TE gap above band 1 of a hexagonal photonic crystal of round holes, with plane group p3m1

Light in the plane of an infinite crystal obeys −∇·(∇H/ε) = (2πν)² H, for the field perpendicular to the plane, where ν is 1 over the vacuum wavelength. The cell is spanned by two unit vectors 120° apart. With centres in fractional coordinates, ε = 1 in discs of radius 0.17 centred at (0.2, 0.4), (0.2, 0.8) and (0.6, 0.8); and ε = 16 elsewhere. Bound max ν₁(k) and min ν₂(k) over the Brillouin zone.

Bounds, including that on |k|, are rounded outwards (lower ones down, upper ones up). So are the percentages that bound gap/midgap, which come from the printed bounds on ν.

Wave vectors are listed in the reciprocal basis, so exp(2πi G·r) is periodic for integers G = (h, j), and |G|² = (4/3)[h² + hj + j²]. The discs fill f = 3×π×0.17²/(√3/2) ≈ 0.31451 of the cell. So 1/ε has mean 0.3574 and Fourier coefficients (15/16) × f F S, where F = 2J₁(x)/x at x = 2π|G| × radius, and S is the mean of exp(−2πi G·r) over the centres. These are the first few, with each entry calculated from unrounded values:

G | G² | x | F | S | coefficient
(1, 0) | 4/3 | 1.23 | 0.822 | −0.064 − 0.438i | −0.0154 − 0.1061i
(1, 1) | 4 | 2.14 | 0.528 | −0.206 | −0.0321
(2, 0) | 16/3 | 2.47 | 0.410 | −0.436 − 0.709i | −0.0527 − 0.0856i
(2, 1) | 28/3 | 3.26 | 0.144 | 0.539 | 0.0230
(3, 0) | 12 | 3.70 | 0.029 | −0.436 + 0.709i | −0.0037 + 0.0061i
(2, 2) | 16 | 4.27 | −0.076 | 0.539 | −0.0121
(3, 1) | 52/3 | 4.45 | −0.097 | −0.206 | 0.0059

Write [g] for a function's matrix in the kept plane waves. Ritz's method, with [1/ε], gives upper bounds. By Cauchy–Schwarz, multiplication by a positive g is at least the operator that is [1/g]⁻¹ on those waves and 0 on the rest. Apply that to g = 1/ε − 1/c, with a constant c > 16. The omitted waves then decouple and see ε = c. So replacing [1/ε] by 1/c + [1/g]⁻¹ gives lower bounds, so long as each omitted wave has |k + G|² ≥ cν².

For example, at k = (1/2, 0) keep the two waves with |k + G|² = 1/3, the next having 1. The better standing wave puts 0.3145 − 0.1144 of its squared gradient in the discs, so its Ritz value is ν² ≈ (1/3)×(0.2001/1 + 0.7999/16), and ν₁ ≤ 0.289. For ν = 0.154, c ≈ 42.17, and the replacement's smaller eigenvalue is 1/c + 1/(0.2001×1.0243 + 0.7999×25.782) ≈ 0.07173, at least ν²/|k|² ≈ 0.07115. So ν₁ ≥ 0.154 there.

Symmetry and time reversal leave 1/12 of the zone, a triangle with corners Γ = (0, 0), M = (1/2, 0) and K = (1/3, 1/3). There |k| ≤ 0.667, so c = (least omitted |G| − 0.667)²/0.34², rounded down, serves up to ν = 0.34. The usual inverse rule, [ε]⁻¹, is the limit c → ∞, which has no such guarantee. Where a coarse search puts the edges:

waves | next G² | c | ν₁ at K | ν₂ at M | ν₂ by the inverse rule | time
19 | 28/3 | 49.3 | [0.186, 0.235] | [0.195, 0.293] | 0.205 | 6 ms
61 | 76/3 | 164 | [0.191, 0.204] | [0.215, 0.268] | 0.217 | 14 ms
199 | 76 | 560 | [0.1921, 0.1985] | [0.217, 0.249] | 0.218 | 0.2 s
595 | 676/3 | 1779 | [0.1923, 0.1960] | [0.218, 0.233] | 0.219 | 2.8 s

With 595 waves, the symmetry points and corners have:

k | vacuum ν² | ν₁ | ν₂
Γ | 0, 4/3 (×6) | [0.000, 0.001] | [0.315, 0.321]
M | 1/3 (×2) | [0.169, 0.174] | [0.218, 0.233]
K | 4/9 (×3) | [0.192, 0.196] | [0.234, 0.245]

The quadratic form is convex in k. So on a triangle, the top Ritz value in the centre's lowest state is greatest at a corner, and bounds ν₁ from above. Five triangles give ν₁ ≤ 0.239:

corners | its ν there
Γ, (1/4, 0), (1/6, 1/6) | 0.099, 0.115, 0.137
(1/6, 1/6), (1/3, 1/12), (1/4, 1/4) | 0.127, 0.158, 0.177
(1/4, 0), M, (1/6, 1/6) | 0.117, 0.220, 0.139
(1/4, 1/4), (1/3, 1/12), K | 0.172, 0.174, 0.229
(1/3, 1/12), M, K | 0.172, 0.197, 0.239

For ν₂, take the lower-bound form, replace it by its tangent in k at the centre, and add a large penalty, of rank one, on its own lowest state there. The least eigenvalue is then at most ν₂², and concave in k, so it's least at a corner. Five triangles give ν₂ ≥ 0.190:

corners | its ν there
Γ, (1/4, 0), (1/6, 1/6) | 0.304, 0.277, 0.272
(1/6, 1/6), (1/3, 1/12), K | 0.272, 0.240, 0.190
(1/4, 0), (1/3, 1/12), (1/6, 1/6) | 0.278, 0.240, 0.277
(1/4, 0), M, (1/3, 1/12) | 0.272, 0.192, 0.244
(1/3, 1/12), M, K | 0.235, 0.204, 0.201

Now bisect the worst cell repeatedly, each half keeping its parent's bound if that is better.

triangles | max ν₁ ≤ | min ν₂ ≥ | gap/midgap ≥ | time
1 + 1 | 0.271 | 0.127 | not proved | 1.9 s
5 + 5 | 0.239 | 0.190 | not proved | 11 s
20 + 20 | 0.197 | 0.217 | 9.6% | 41 s
80 + 80 | 0.196 | 0.218 | 10.6% | 150 s

So 0.196 < ν < 0.218 has no TE mode. Conversely ν₁ ≥ 0.1923 at K and ν₂ ≤ 0.233 at M, which encloses both edges and limits the ratio to 19.2%. Before rounding, the cutoff's uncertainty in those two levels makes up nearly all of the enclosures' combined width. Those two Ritz states hold 95% and 79% of their electric energy where ε = 16.

TM modes fill this gap: band 2 runs from below 0.181 at M to above 0.299 at Γ.

With 301 waves and other sizes:

radius | max ν₁ | min ν₂
0.14 | [0.183, 0.188] | [0.188, 0.200]
0.16 | [0.188, 0.194] | [0.206, 0.224]
0.18 | [0.195, 0.202] | [0.231, 0.261]
0.2 | [0.205, 0.213] | [0.269, 0.289]

Raising ε anywhere lowers every frequency, so 0.202 < ν < 0.206 stays free of TE modes even if each radius errs independently by up to 0.01.